He⁺ in a spherical cavity with a screening cloud and a Robin wall: Temple and Lehmann bounds

In atomic units, H = −½∇² − 2/r + 0.75 − 0.0625r² acts in the 3D continuum region r < 2, with ∂ψ/∂r = −½ψ at r = 2. The terms after the first two are the potential of a uniform cloud of charge −1 that fills the ball. Enclose E, the lowest level with ℓ = 1. Levels are counted within that sector.

Bounds, including intermediate ones, are rounded outwards (lower ones down, upper ones up). Gaps and percentages come from the printed numbers.

If E < ρ ≤ E₂, the second level, then (H − E)(H − ρ) ≥ 0. That gives Temple's E ≥ ⟨H⟩ − variance/(ρ − ⟨H⟩) whenever ⟨H⟩ < ρ. A polynomial with one node whose local energy Hψ/ψ is proved to exceed 3.13 shows that E₂ does too. Rounding down, take ρ = 3.1.

Put r = 2x and write the radial function as r f(x). On 0 < x < 1,
  Hf = [−x f″ − 4f′ − (8 − 6x + 2x³)f]/(8x).
The measure is x⁴ dx, and f needs f′(1) = −2f(1). The first three basis functions are
  f₁ = 3 − 2x,  Hf₁ = −2/x + 17/4 − (3/2)x − (3/4)x² + ½x³
  f₂ = 4x − 3x²,  Hf₂ = −2/x − 1/4 + 6x − (9/4)x² − x³ + (3/4)x⁴
  f₃ = 5x² − 4x³,  Hf₃ = −25/4 + 4x + (31/4)x² − 3x³ − (5/4)x⁴ + x⁵
i, j | ⟨fᵢ, fⱼ⟩ | ⟨fᵢ, Hfⱼ⟩ | ⟨Hfᵢ, Hfⱼ⟩
1, 1 | 13/35 | 137/2520 | 137/2640
1, 2 | 9/28 | 65/1008 | 1263/12320
2, 2 | 2/7 | 527/5544 | 383/1716
1, 3 | 71/252 | 1249/18480 | 469/3744
2, 3 | 23/90 | 1021/9240 | 108487/360360
3, 3 | 23/99 | 49319/360360 | 4087/9009

Alone, f₁ has ⟨H⟩ = 137/936 ≈ 0.14637 and variance 0.1183. Subtracting 0.1183/2.954 ≈ 0.04005 gives E ≥ 0.1063.
The 2×2 secular equation 17424ε² − 58280ε + 6269 = 0 has roots 0.11127 and 3.2336 (rounded up), so E ≤ 0.11127. Lehmann's vector, which maximizes the Temple bound, is near
  f = 4f₁ − f₂ = 12 − 12x + 3x²,
  Hf = −6/x + 69/4 − 12x − (3/4)x² + 3x³ − (3/4)x⁴,
with ⟨H⟩ = 1383/11264 ≈ 0.1228 and variance 0.04874. Subtracting 0.04874/2.977 ≈ 0.0164 gives E ≥ 0.1064.
The 3×3 secular equation ε³ − 12.5560ε² + 30.6160ε − 3.19016 ≈ 0 has roots 0.10904, 3.1457 and 9.3013 (rounded up), so E ≤ 0.10904. Lehmann's vector is near
  f = 14f₁ − 13f₂ + 4f₃ = 42 − 80x + 59x² − 16x³,
  Hf = −2/x + 151/4 − 83x + (199/4)x² + 8x³ − (59/4)x⁴ + 4x⁵,
with ⟨H⟩ = 109245/921128 ≈ 0.11860 and variance 0.02929. Subtracting 0.02929/2.981 ≈ 0.00983 gives E ≥ 0.10877.

More polynomials close the gap, which is given relative to Δ = E₂ − E ≈ 3.03:
functions | Ritz upper | Temple with Ritz's vector | Lehmann lower | gap/Δ | seconds
1 | 0.147 | 0.106 | 0.106 | 0.014 | 0.001
2 | 0.1113 | 0.1037 | 0.1065 | 0.0016 | 0.002
3 | 0.10904 | 0.10854 | 0.10878 | 8.6e-5 | 0.004
4 | 0.108964 | 0.108950 | 0.108952 | 4.0e-6 | 0.007
6 | 0.10896253434 | 0.10896253346 | 0.10896253363 | 2.3e-10 | 0.008

At ρ = 3.1, raising the lower bound from 0.10878 to 0.10896253363 closes 70% of the 3-function gap.

Local-energy bounds on the lowest level at four values of ℓ:
ℓ | lower | upper
0 | −1.3663 | −1.3662
1 | 0.1089 | 0.1090
2 | 1.1603 | 1.1604
3 | 2.4309 | 2.4310
So E lies above the lowest level of ℓ = 0, and below every level of ℓ = 2 and 3.